Building the Kantorovich potential of three electrons on 9 sites of a square lattice

A finite lattice model has three electrons, at most one per site. The sites are A (0,0), B (1,0), C (0,1), D (1,1), E (2,1), F (3,1), G (2,2), H (3,2), J (2,3):

  A B
  C D E F
      G H
      J

The Coulomb pair energy 36/r is rounded to w = 36, 25, 18, 16, 13, 12, 11, 10 at squared distances r² = 1, 2, 4, 5, 8, 9, 10, 13. The mean occupations are ρ = A 0.15, B 0.2, C 0.2, D 0.25, E 0.3, F 0.35, G 0.45, H 0.5, J 0.6. A plan is a mixture of configurations (lists of occupied sites) with these means, and V is the least mean repulsion of any plan. No quantum state with these occupations has less.

The pair energies are
   B  C  D  E  F  G  H  J
A 36 36 25 16 11 13 10 10
B    25 36 25 16 16 13 11
C       36 18 12 16 11 13
D          36 18 25 16 16
E             36 36 25 18
F                25 36 16
G                   36 36
H                      25

Given any potential u on the sites, call a configuration's repulsion minus its sum of u its net energy. If c is the lowest of the 84 net energies, averaging gives V ≥ c + Σ u_i ρ_i. Start from the Fermi–Amaldi potential, 2/3 of Σ_{j≠i} w_ij ρ_j, rounded: u = A 31, B 35, C 33, D 43, E 48, F 41, G 49, H 41, J 33. The lowest is AFG, with c = 49 − 31 − 41 − 49 = −72, so V ≥ −72 + 120.1 = 48.1.

If every lowest configuration has at most k electrons in a set S, but ρ(S) > k, raising u on S by δ gains δ(ρ(S) − k), until a fuller configuration ties. Each step scans many sets for an S with a large gain. It lists the configurations that are lowest, then one that ties with them soonest and its present net energy.
1. S = GHJ has ρ = 1.55 but gets 1 from AFG. AGH has 2 there, at 59 − 31 − 49 − 41 = −62, so δ = 10. Now u = (31, 35, 33, 43, 48, 41, 59, 51, 43), c = −82, V ≥ 53.6.
2. S = CEJ has ρ = 1.1 but gets none from AFG, AGH. AEJ has 2 there, at 44 − 31 − 48 − 43 = −78, so δ = 4/2 = 2. Now u = (31, 35, 35, 43, 50, 41, 59, 51, 45), c = −82, V ≥ 55.8.
3. S = EFGHJ has ρ = 2.2 but gets 2 from AEJ, AFG, AGH, AHJ, BHJ, CEH, CFG, CGH, CHJ, DHJ. EHJ has 3 there, at 68 − 50 − 51 − 45 = −78, so δ = 4. Now u = (31, 35, 35, 43, 54, 45, 63, 55, 49), c = −90, V ≥ 56.6.
4. S = BDEFGJ has ρ = 2.15 but gets at most 2 from AEJ, AFG, AGH, AHJ, BHJ, CEH, CFG, CGH, CHJ, DHJ, EHJ. DFJ has 3 there, at 50 − 43 − 45 − 49 = −87, so δ = 3. Now u = (31, 38, 35, 46, 57, 48, 66, 55, 52), c = −96, V ≥ 57.05.
5. S = BDEG has ρ = 1.2 but gets 1 from AEJ, AFG, BHJ, CFG, DFJ, DHJ, EHJ. BFG has 2 there, at 57 − 38 − 48 − 66 = −95, so δ = 1. Now u = (31, 39, 35, 47, 58, 48, 67, 55, 52), c = −97, V ≥ 57.25.
6. S = GJ has ρ = 1.05 but gets 1 from AEJ, AFG, BFG, BHJ, CFG, DFJ, DHJ, EHJ. BGJ has 2 there, at 63 − 39 − 67 − 52 = −95, so δ = 2. Now u = (31, 39, 35, 47, 58, 48, 69, 55, 54), c = −99, V ≥ 57.35.
7. S = ABCDEGH has ρ = 2.05 but gets at most 2 from AEJ, AFG, BFG, BGJ, BHJ, CFG, DFJ, DHJ, EHJ. BGH has 3 there, at 65 − 39 − 69 − 55 = −98, so δ = 1. Now u = (32, 40, 36, 48, 59, 48, 70, 56, 54), c = −101, V ≥ 57.4.

The lowest configurations can now be mixed into ρ, and such a plan attains the bound:
probability | configuration | repulsion | sum of u
0.25 | DHJ | 16 + 16 + 25 = 57 | 158
0.2 | CFG | 12 + 16 + 25 = 53 | 154
0.2 | EHJ | 25 + 18 + 25 = 68 | 169
0.1 | AEJ | 16 + 10 + 18 = 44 | 145
0.1 | BFG | 16 + 16 + 25 = 57 | 158
0.05 | AFG | 11 + 13 + 25 = 49 | 150
0.05 | BGH | 16 + 13 + 36 = 65 | 166
0.05 | BGJ | 16 + 11 + 36 = 63 | 164
Hence V = 0.25·57 + 0.2·53 + 0.2·68 + 0.1·44 + 0.1·57 + 0.05·49 + 0.05·65 + 0.05·63 = 57.4, which is 32.86 below the mean field, Σ_{i<j} w_ij ρ_i ρ_j ≈ 90.26. Relative to that 32.86, the gap was 28% initially, 4.9% after step 2, 1.1% after step 4 and 0.15% after step 6.

Since c doesn't depend on ρ, the same u is a tangent bound for every other density:
charge moved | tangent bound | exact | an optimal plan
0.1 from A to D | 57.4 + 0.1·16 = 59 | 59.35 | 0.25 DHJ + 0.2 EHJ + 0.15 CFG + 0.1 BFG + 0.1 DFG + 0.05 AEJ + 0.05 BGH + 0.05 BGJ + 0.05 CEJ
0.1 from G to E | 57.4 − 0.1·11 = 56.3 | 56.5 | 0.25 DHJ + 0.2 BFG + 0.2 EHJ + 0.15 AEJ + 0.15 CFG + 0.05 CEH
0.15 from A to C | 57.4 + 0.15·4 = 58 | 58.1 | 0.25 CFG + 0.25 DHJ + 0.2 EHJ + 0.1 BFG + 0.1 CEJ + 0.05 BGH + 0.05 BGJ
0.15 from B to G | 57.4 + 0.15·30 = 61.9 | 63.1 | 0.3 EHJ + 0.15 AFG + 0.15 CFG + 0.1 DGJ + 0.1 DHJ + 0.05 BGJ + 0.05 CGH + 0.05 DGH + 0.05 FGJ